Entropy of ternary arrays with restricted plaquette sums

Each site of the infinite square lattice holds 0, 1 or 2, and every 2×2 block must sum to 3, 5 or 6. All such arrays have weight 1. Bound κ = lim Z^(1/N), where Z sums these weights on a rectangle of N sites with free boundaries. The entropy per site is ln κ.

Bounds are rounded outwards (lower ones down, upper ones up), and the gaps between them come from the printed numbers.

Let λₙ and μₙ be the growth factors of Z per row on an open strip and on a cylinder, with rows of n sites. Building Z column by column instead uses a matrix S that is symmetric, because the weights are mirror symmetric. Rayleigh's principle for S, with half of a strip as trial vector, gives κ^(n−m) ≥ λₙ/λₘ for odd m < n, and tr Sⁿ gives κⁿ ≤ μₙ for even n (Calkin–Wilf).

Each growth factor is the top eigenvalue of a transfer matrix T. Rows equivalent under spatial symmetry form one class, as do those joined by a slash, which continue alike. Entry (i, j) sums the weights of all rows of class j that can follow one of class i. Rows that are forbidden, or that nothing can follow, are left out.

Strip of 1, on 0, 1, 2: T = [1 1 1; 1 1 1; 1 1 1], so λ₁ = 3.
Strip of 2, on 00, 01, 02/11, 12, 22: T = [0 0 0 2 0; 0 0 3 0 1; 0 2 0 2 1; 1 0 3 2 0; 0 2 3 0 0] maps (22, 36, 45, 54, 42) to (108, 177, 222, 265, 207), so 265/54 ≤ λ₂ ≤ 222/45. Numerically, λ₂ ≈ 4.9206. Closing it changes nothing, so μ₂ = λ₂.
Strip of 3, on 000, 001, 002, 010/101, 011/102, 012, 020/111/202, 021/112, 022, 121/212, 122, 222: T = [0 0 0 0 0 0 0 0 0 2 0 0; 0 0 0 0 0 0 0 2 0 0 1 0; 0 0 0 0 0 1 0 0 0 2 1 0; 0 0 0 0 0 0 3 0 2 0 0 1; 0 0 0 0 2 0 0 2 1 0 1 1; 0 0 1 0 0 0 3 2 1 0 1 0; 0 0 0 2 0 2 0 0 0 2 2 1; 0 1 0 0 2 1 0 2 1 2 1 0; 0 0 0 2 2 1 0 2 1 0 0 0; 1 0 2 0 0 0 3 4 0 2 0 0; 0 1 1 0 2 1 3 2 0 0 0 0; 0 0 0 2 4 0 3 0 0 0 0 0] maps (11, 13, 19, 22, 26, 31, 35, 38, 27, 47, 35, 30) to (94, 111, 160, 189, 220, 262, 300, 328, 230, 400, 296, 253), so 160/19 ≤ λ₃ ≤ 328/38. Numerically, λ₃ ≈ 8.5314.
Cylinder of 3, on 002, 011, 012, 022, 111, 112, 122, 222: T = [0 0 0 0 0 0 2 0; 0 0 0 1 0 0 0 1; 0 0 1 1 0 1 1 0; 0 1 2 0 0 1 0 0; 0 0 0 0 0 0 3 1; 0 0 2 1 0 2 1 0; 2 0 2 0 1 1 0 0; 0 3 0 0 1 0 0 0] maps (16, 8, 30, 25, 26, 47, 36, 11) to (72, 36, 138, 115, 119, 215, 165, 50), so 72/16 ≤ μ₃ ≤ 115/25. Numerically, μ₃ ≈ 4.5821.
Cylinder of 4, on 0000, 0001, 0002, 0011, 0012, 0022, 0101, 0102/0111, 0112, 0121, 0122, 0202/1111, 0212/1112, 0222, 1122, 1212, 1222, 2222: T = [0 0 0 0 0 0 0 0 0 0 0 0 0 0 0 2 0 0; 0 0 0 0 0 0 0 0 0 0 0 0 2 0 0 0 1 0; 0 0 0 0 0 0 0 0 0 1 0 0 0 0 0 2 1 0; 0 0 0 0 0 0 0 0 2 0 0 0 0 0 2 0 0 0; 0 0 0 0 1 0 0 0 0 0 1 0 2 0 1 0 0 0; 0 0 0 0 0 0 0 0 0 2 2 0 0 0 0 0 0 0; 0 0 0 0 0 0 0 0 0 0 0 3 0 4 0 0 0 1; 0 0 0 0 0 0 0 2 0 0 2 0 2 1 0 0 1 1; 0 0 0 1 0 0 0 0 4 0 2 0 0 0 1 0 2 0; 0 0 1 0 0 2 0 0 0 0 0 3 2 1 0 0 1 0; 0 0 0 0 1 1 0 2 2 0 1 0 0 1 1 0 0 0; 0 0 0 0 0 0 2 0 0 4 0 0 0 0 0 2 4 1; 0 1 0 0 2 0 0 2 0 1 0 0 2 1 2 2 1 0; 0 0 0 0 0 0 2 2 0 1 2 0 2 1 0 0 0 0; 0 0 0 2 2 0 0 0 2 0 2 0 4 0 1 0 0 0; 1 0 4 0 0 0 0 0 0 0 0 3 8 0 0 2 0 0; 0 1 1 0 0 0 0 2 4 1 0 3 2 0 0 0 0 0; 0 0 0 0 0 0 2 8 0 0 0 3 0 0 0 0 0 0] maps (8, 8, 13, 7, 9, 6, 18, 17, 16, 21, 12, 31, 29, 18, 21, 44, 27, 25) to (88, 85, 136, 74, 100, 66, 190, 186, 170, 221, 132, 341, 314, 191, 225, 473, 291, 265), so 136/13 ≤ μ₄ ≤ 100/9. Numerically, μ₄ ≈ 10.784.

Each eigenvalue lies between a Rayleigh quotient and the largest ratio (Tv)ᵢ/vᵢ of a positive vector (Collatz–Wielandt), and what follows uses those enclosures unrounded, or the exact values. The table takes the best m, and gives the least gap so far in ln κ over the entropy, Δ ≈ 0.549 per site.
n | m | κ ≥ | κ ≤ | gap/Δ | time
2 | 1 | 1.6401 | 2.2183 | 55% | <0.01 s
3 | 1 | 1.6863 | – | 50% | <0.01 s
4 | 3 | 1.7259 | 1.8122 | 8.9% | <0.01 s
5 | 3 | 1.7286 | – | 8.6% | <0.01 s
6 | 5 | 1.7294 | 1.7485 | 2.0% | 0.01 s
7 | 5 | 1.7302 | – | 1.9% | 0.01 s
8 | 7 | 1.7303 | 1.7353 | 0.53% | 0.1 s
9 | 7 | 1.7306 | – | 0.49% | 0.09 s
10 | 7 | 1.7306 | 1.7321 | 0.16% | 1 s
11 | 9 | 1.73078 | – | 0.14% | 0.8 s
12 | 9 | 1.73077 | 1.73121 | 0.045% | 12 s

Parity matters here: λ₃/λ₂ = 1.7338 exceeds κ and μ₃^(1/3) = 1.661 is below κ. The trial vector may also weight the states 0, 1, 2 along each side of the strip: (2, 3, 3) lifts √(λ₃/λ₁) from 1.6863 to 1.7189, and (2, 5, 4) lifts √(λ₅/λ₃) from 1.7286 to 1.7301.

Altogether 1.73078 ≤ κ ≤ 1.73121, so 0.54857 ≤ ln κ ≤ 0.54883. With activities exp(∓0.05) for state 2, μ₁₂ gives κ ≤ 1.69595 and κ ≤ 1.76758. By convexity, with κ ≥ 1.73078, its share ρ of the sites obeys 0.406 ≤ ρ ≤ 0.421.